He₃⁵⁺ as an isosceles triangle with an apex of 90°: a lower bound from the local energy of a combination of Slater functions

An electron moves around these fixed nuclei, with positions (x, y, z) in bohr:
  1: charge 2 at (−0.47, 0, 0)
  2: charge 2 at (0.24, 0.71, 0)
  3: charge 2 at (0.24, −0.71, 0)
E is the ground-state energy. In atomic units, without the constant repulsion between the nuclei, H = −∇²/2 + V, where V is the sum over the nuclei of −(charge)/(distance from the nucleus). Write Δ for ∇².
A variational calculation with many Gaussians gives E ≈ −6.4171 (computed). The task is to prove a lower bound without a basis set.

Terms that are alike share a coefficient, and are written as sums:
  Σ is over all the nuclei
  Σ_A is over nucleus 1
  Σ_B is over nuclei 2 and 3
  Σ_K is over the pairs (1, 2) and (1, 3), 1.0 apart
  Σ_L is over the pair (2, 3), 1.4 apart
  Σ_T is over the triple (1, 2, 3)
Inside a sum, a, b and d are the electron's distances from the first, second and third nucleus. So |∇a| = 1 and Δa = 2/a, and c = ∇a·∇b is the cosine of the angle between the directions to the two nuclei. Also r² = x² + y² + z².

For a positive function P, which may have cusps but no kink across a surface, the local energy of φ = P is
  W = Hφ/φ = V − ΔP/(2P).
For any state ψ, integration by parts gives ⟨ψ|H − W|ψ⟩ = ∫|∇ψ − ψ∇φ/φ|²/2 ≥ 0, so E ≥ inf W (Barta's inequality). If P is a linear combination of fixed functions, W ≥ a given bound is one linear constraint on the coefficients for each point, so the best bound comes from linear programs, and needs no integrals. Only a few constraints are active. Adding a multiple of f to P changes W at the rate ((V − W)f − Δf/2)/P. The sum of these rates, weighted by the active constraints' Lagrange multipliers, is the rate at which the best bound starts to change, so it gives the coefficient's sign. The exception is an f that outgrows P far away, as a negative coefficient would then make P negative. Limits are for ε → 0⁺. Where W diverges, the constraint is that its leading coefficient is not negative, and the rates are those of that coefficient. The rates use the printed coefficients. Multipliers and optimized values are only computed. The multipliers add up to 1, apart from those where W diverges, and negligible ones are left out. “Proved” means that P > 0 and W ≥ the bound were verified for all configurations by interval arithmetic on boxes, with 1/r as a coordinate far away, and with each pole bounded through its coefficient. Proved bounds are rounded down, and the gaps and their percentages come from the bounds and E as printed.

Far away, W tends to −k²/2 if P falls off as exp(−kr), so the bound can only approach E if k ≤ √(−2E) ≈ 3.58. Start with equal orbitals on all the nuclei, P = Σ(exp(−3.3a)). At a nucleus, W has a pole with coefficient 3.3/P minus the charge. For one nucleus of each kind:
  nucleus 1: P ≈ 1.073, coefficient 1.075
  nucleus 2: P ≈ 1.046, coefficient 1.155
No pole is negative, and E ≥ −9.4 is proved, which leaves a gap of 3.0 to the computed E. W is lowest at (0.1, 0, 0), 0.57 from nucleus 1, which is constraint (1).

Each new term comes from a scan of simple ones, with exponents and constants sized from the variational calculation. Every candidate in turn is added, with all the coefficients roughly optimized, and is set aside if that fails or makes them very large. One of the rest is picked by how close its bound comes to the computed E, with a penalty for a long formula. The other candidates shown are sampled afterwards, favouring those that gain, but leaving out any that beat it or nearly tie. Pairs of the candidates shown are tried too, though some may be skipped. A pair is kept only if it looks clearly better than those tried that include the term picked and have no tiny coefficient. The search also tries dropping a term that it added earlier. These tries are reported only when they are adopted.

Round 1. About 80 candidates are tried for a term βf, including these:
  f = Σ_B(a exp(−10a)), Δf = Σ_B((2/a − 40 + 100a) exp(−10a)).
  f = Σ_B(a exp(−3.3a)), Δf = Σ_B((2/a − 13.2 + 10.89a) exp(−3.3a)). It outgrows P far away, so β ≥ 0.
  f = Σ_T(exp(−1.1a − 1.1b − 1.1d)).
  f = Σ_K(exp(−1.65a − 3.3b)), Δf = Σ_K((−3.3/a − 6.6/b + 2.7225(5 + 4c)) exp(−1.65a − 3.3b)).
  f = Σ_L(exp(−1.65a − 1.65b)/(a + b)), Δf = Σ_L((−3.3/(a(a + b)) − 3.3/(b(a + b)) + 5.445(1 + c)/(a + b) − 2/(a(a + b)²) − 2/(b(a + b)²) + 6.6(1 + c)/(a + b)² + 4(1 + c)/(a + b)³) exp(−1.65a − 1.65b)).
  f = Σ_B(a exp(−6a)), Δf = Σ_B((2/a − 24 + 36a) exp(−6a)).
With all the coefficients optimized again:
  f | rate at (1) | best β | bound
  Σ_B(a exp(−10a)) | −0.074 | −4.2 | −9.05
  Σ_B(a exp(−3.3a)) | 0.83 | 1.2 | −8.85
  Σ_T(exp(−1.1a − 1.1b − 1.1d)) | 1.6 | 9.2 | −7.00
  Σ_K(exp(−1.65a − 3.3b)) | 0.43 | 2.0 | −9.02
  Σ_L(exp(−1.65a − 1.65b)/(a + b)) | 1.2 | 4.4 | −8.44
  Σ_B(a exp(−6a)) | −0.17 | −1.4 | −9.12
Keep Σ_T(exp(−1.1a − 1.1b − 1.1d)), so that P = Σ(exp(−3.3a)) + β Σ_T(exp(−1.1a − 1.1b − 1.1d)).
With β = 9, E ≥ −7.01 is proved, which leaves a gap of 0.59.
At the optimum, the active constraints are:
  (1) (−0.7, 0.4, 0), 0.46 from nucleus 1: multiplier 0.54
  (2) (−0.4, 0.8, 0), 0.65 from nucleus 2: multiplier 0.46

Round 2. About 80 candidates are tried for a term γf, including these:
  f = Σ_L((a² − b²) exp(−6a) + (b² − a²) exp(−6b)), Δf = Σ_L((−36a + 12b²/a + 36a² − 36b² + 24bc) exp(−6a) + (12a²/b − 36b − 36a² + 24ac + 36b²) exp(−6b)).
  f = Σ_K(a² exp(−3.3b)), Δf = Σ_K((6 − 6.6a²/b + 10.89a² − 13.2ac) exp(−3.3b)). It outgrows P far away, so γ ≥ 0.
  f = Σ_K(exp(−1.65a − 1.65b)), Δf = Σ_K((−3.3/a − 3.3/b + 5.445(1 + c)) exp(−1.65a − 1.65b)).
  f = Σ_B(exp(−6a)), Δf = Σ_B((36 − 12/a) exp(−6a)).
  f = Σ_A(a exp(−3.3a)), Δf = Σ_A((2/a − 13.2 + 10.89a) exp(−3.3a)). It outgrows P far away, so γ ≥ 0.
With all the coefficients optimized again:
  f | rates at (1), (2) | weighted sum | best γ | bound
  Σ_L((a² − b²) exp(−6a) + (b² − a²) exp(−6b)) | 0.081, 0.71 | 0.37 | 0.082 | −6.99
  Σ_K(a² exp(−3.3b)) | −0.19, −0.68 | −0.42 | no gain (meaning under about 1% of what is left to gain)
  Σ_K(exp(−1.65a − 1.65b)) | 0.082, 0.29 | 0.18 | 1.0 | −6.86
  Σ_B(exp(−6a)) | −0.057, −0.36 | −0.20 | −0.16 | −6.98
  Σ_A(a exp(−3.3a)) | 0.54, 0.16 | 0.37 | 0.25 | −6.97
Keep Σ_K(exp(−1.65a − 1.65b)), so that P = Σ(exp(−3.3a)) + β Σ_T(exp(−1.1a − 1.1b − 1.1d)) + γ Σ_K(exp(−1.65a − 1.65b)).
With γ = 1 and β = 5, E ≥ −6.87 is proved, which leaves a gap of 0.45.
At the optimum, the active constraint is:
  (1) (−0.66, 0.24, 0.45), 0.54 from nucleus 1: multiplier 1

Round 3. So far k = 3.3. Try other values in P = Σ(exp(−ka)) + β Σ_T(exp(−ka/3 − kb/3 − kd/3)) + γ Σ_K(exp(−0.5ka − 0.5kb)), with k/3 rounded up to two digits, optimizing the coefficients for each:
  k = 2.5: −7.91
  k = 2.8: −7.05
  k = 3.1: −6.73
  k = 3.3: −6.86
  k = 3.5: −7.25
Keep k = 3.1, so that P = Σ(exp(−3.1a)) + β Σ_T(exp(−1.1a − 1.1b − 1.1d)) + γ Σ_K(exp(−1.55a − 1.55b)).
With γ = 1 and β = 4, E ≥ −6.73 is proved, which leaves a gap of 0.31.
At the optimum, the active constraints are:
  (1) (−0.5, 0, 0.4), 0.40 from nucleus 1: multiplier 0.93
  (2) (0.7, 0, 0), 0.85 from nuclei 2 and 3: multiplier 0.07

Round 4. About 80 candidates are tried for a term δf, including these:
  f = Σ_A(a² exp(−6a)), Δf = Σ_A((6 − 36a + 36a²) exp(−6a)).
  f = Σ_K(exp(−2.48a − 0.62b)), Δf = Σ_K((−4.96/a − 1.24/b + 0.3844(17 + 8c)) exp(−2.48a − 0.62b)).
  f = Σ_K(a exp(−3.1b)), Δf = Σ_K((2/a − 6.2a/b + 9.61a − 6.2c) exp(−3.1b)). It outgrows P far away, so δ ≥ 0.
  f = Σ_B(exp(−3.1a)/(2 + a)), Δf = Σ_B((−6.2/(a(2 + a)) + 9.61/(2 + a) − 2/(a(2 + a)²) + 6.2/(2 + a)² + 2/(2 + a)³) exp(−3.1a)).
  f = Σ_K(b exp(−3.1a)), Δf = Σ_K((2/b − 6.2b/a + 9.61b − 6.2c) exp(−3.1a)). It outgrows P far away, so δ ≥ 0.
  f = Σ_K(exp(−3.1b)/(0.5 + a)), Δf = Σ_K((−6.2/(b(0.5 + a)) + 9.61/(0.5 + a) − 2/(a(0.5 + a)²) + 6.2c/(0.5 + a)² + 2/(0.5 + a)³) exp(−3.1b)).
  f = x² exp(−3.1√(0.3 + r²))/(0.3 + r²), Δf = (2/(0.3 + r²) − 21.7x²/((0.3 + r²)√(0.3 + r²)) − 14x²/(0.3 + r²)² + 9.61r²x²/(0.3 + r²)² + 15.5r²x²/((0.3 + r²)²√(0.3 + r²)) + 8r²x²/(0.3 + r²)³) exp(−3.1√(0.3 + r²)).
With all the coefficients optimized again:
  f | rates at (1), (2) | weighted sum | best δ | bound
  Σ_A(a² exp(−6a)) | 0.12, −0.013 | 0.11 | 0.74 | −6.66
  Σ_K(exp(−2.48a − 0.62b)) | 0.46, −0.15 | 0.42 | 0.36 | −6.64
  Σ_K(a exp(−3.1b)) | −0.23, −0.063 | −0.22 | no gain
  Σ_B(exp(−3.1a)/(2 + a)) | −0.13, −0.20 | −0.13 | −0.78 | −6.63
  Σ_K(b exp(−3.1a)) | 1.1, −0.13 | 1.0 | 0.19 | −6.62
  Σ_K(exp(−3.1b)/(0.5 + a)) | −0.35, −0.35 | −0.35 | −0.39 | −6.61
  x² exp(−3.1√(0.3 + r²))/(0.3 + r²) | 0.18, 0.71 | 0.22 | 0.50 | −6.67
Keep Σ_K(exp(−3.1b)/(0.5 + a)), so that P = Σ(exp(−3.1a)) + β Σ_T(exp(−1.1a − 1.1b − 1.1d)) + γ Σ_K(exp(−1.55a − 1.55b)) + δ Σ_K(exp(−3.1b)/(0.5 + a)).
With δ = −0.4, γ = 1.43 and β = 4, E ≥ −6.612 is proved, which leaves a gap of 0.19.
At the optimum, the active constraints are:
  (1) (−0.6, 0, 0.4), 0.42 from nucleus 1: multiplier 0.47
  (2) (0.6, 0.34, 0), 0.52 from nucleus 2: multiplier 0.3
  (3) (−0.07, 0.66, 0), 0.31 from nucleus 2: multiplier 0.23

Round 5. About 80 candidates are tried for a term ηf, including these:
  f = Σ_B(exp(−3.1a)), Δf = Σ_B((9.61 − 6.2/a) exp(−3.1a)).
  f = Σ_K((a − b)² exp(−1.55a − 1.55b)), Δf = Σ_K((4(a − b)/a − 3.1(a − b)²/a − 4(a − b)/b − 3.1(a − b)²/b + 4(1 − c) + 4.805(1 + c)(a − b)²) exp(−1.55a − 1.55b)).
  f = Σ_K((b − a) exp(−3.1b)), Δf = Σ_K((−2/a + 2/b − 6.2(b − a)/b + 6.2(c − 1) + 9.61(b − a)) exp(−3.1b)).
  f = Σ_K(exp(−1.55a − 3.1b)), Δf = Σ_K((−3.1/a − 6.2/b + 2.4025(5 + 4c)) exp(−1.55a − 3.1b)).
  f = Σ_L(exp(−3.1a − 1.55b) + exp(−1.55a − 3.1b)), Δf = Σ_L((−6.2/a − 3.1/b + 2.4025(5 + 4c)) exp(−3.1a − 1.55b) + (−3.1/a − 6.2/b + 2.4025(5 + 4c)) exp(−1.55a − 3.1b)).
With all the coefficients optimized again:
  f | rates at (1), (2), (3) | weighted sum | best η | bound
  Σ_B(exp(−3.1a)) | −0.27, −0.036, 0.43 | −0.039 | no gain
  Σ_K((a − b)² exp(−1.55a − 1.55b)) | 0.28, −0.019, −0.28 | 0.062 | 0.46 | −6.591
  Σ_K((b − a) exp(−3.1b)) | 0.0097, 0.24, 1.0 | 0.31 | 0.15 | −6.575
  Σ_K(exp(−1.55a − 3.1b)) | −0.145, −0.158, 0.600 | 0.022 | 0.26 | −6.605
  Σ_L(exp(−3.1a − 1.55b) + exp(−1.55a − 3.1b)) | −0.057, 0.20, 0.016 | 0.037 | 0.30 | −6.601
Keep Σ_K((b − a) exp(−3.1b)), so that P = Σ(exp(−3.1a)) + β Σ_T(exp(−1.1a − 1.1b − 1.1d)) + γ Σ_K(exp(−1.55a − 1.55b)) + δ Σ_K(exp(−3.1b)/(0.5 + a)) + η Σ_K((b − a) exp(−3.1b)).
With η = 0.14, δ = −0.4, γ = 1.02 and β = 3.5, E ≥ −6.577 is proved, which leaves a gap of 0.16.
At the optimum, the active constraints are:
  (1) (−0.45, 0, 0.49), 0.49 from nucleus 1: multiplier 0.57
  (2) (0.47, 0.48, 0), 0.33 from nucleus 2: multiplier 0.25
  (3) (−0.5, 0.5, 0), 0.50 from nucleus 1: multiplier 0.1
  (4) (0.01, 0.63, 0), 0.24 from nucleus 2: multiplier 0.08

Round 6. About 70 candidates are tried for a term ζf, including these:
  f = exp(−6√(0.3 + r²)), Δf = (36r²/(0.3 + r²) + 6r²/((0.3 + r²)√(0.3 + r²)) − 18/√(0.3 + r²)) exp(−6√(0.3 + r²)).
  f = Σ_A(exp(−6a)), Δf = Σ_A((36 − 12/a) exp(−6a)).
  f = x² exp(−3.1√(0.3 + r²))/(0.3 + r²).
  f = Σ_K((a − b) exp(−3.1a)), Δf = Σ_K((2/a − 6.2(a − b)/a − 2/b + 6.2(c − 1) + 9.61(a − b)) exp(−3.1a)).
  f = Σ_K((a² − b²) exp(−6a)), Δf = Σ_K((−36a + 12b²/a + 36a² − 36b² + 24bc) exp(−6a)).
With all the coefficients optimized again:
  f | rates at (1), (2), (3), (4) | weighted sum | best ζ | bound
  exp(−6√(0.3 + r²)) | −0.032, −0.048, −0.034, −0.054 | −0.038 | −0.65 | −6.552
  Σ_A(exp(−6a)) | −0.59, −0.043, −0.56, −0.16 | −0.42 | −0.087 | −6.553
  x² exp(−3.1√(0.3 + r²))/(0.3 + r²) | 0.14, 0.085, 0.12, −0.12 | 0.10 | 0.33 | −6.556
  Σ_K((a − b) exp(−3.1a)) | 0.31, 0.15, 0.71, 0.89 | 0.36 | 0.081 | −6.548
  Σ_K((a² − b²) exp(−6a)) | 1.2, 0.014, 1.1, 0.20 | 0.81 | 0.044 | −6.555
Keep Σ_K((a − b) exp(−3.1a)), so that P = Σ(exp(−3.1a)) + β Σ_T(exp(−1.1a − 1.1b − 1.1d)) + γ Σ_K(exp(−1.55a − 1.55b)) + δ Σ_K(exp(−3.1b)/(0.5 + a)) + η Σ_K((b − a) exp(−3.1b)) + ζ Σ_K((a − b) exp(−3.1a)).
With ζ = 0.08, η = 0.19, δ = −0.42, γ = 0.77 and β = 2.78, E ≥ −6.55 is proved, which leaves a gap of 0.13.

In all, P = Σ(exp(−3.1a)) + 2.78 Σ_T(exp(−1.1a − 1.1b − 1.1d)) + 0.77 Σ_K(exp(−1.55a − 1.55b)) − 0.42 Σ_K(exp(−3.1b)/(0.5 + a)) + 0.19 Σ_K((b − a) exp(−3.1b)) + 0.08 Σ_K((a − b) exp(−3.1a))
gives E ≥ −6.55. The gap is 2.1% of the binding energy, −E.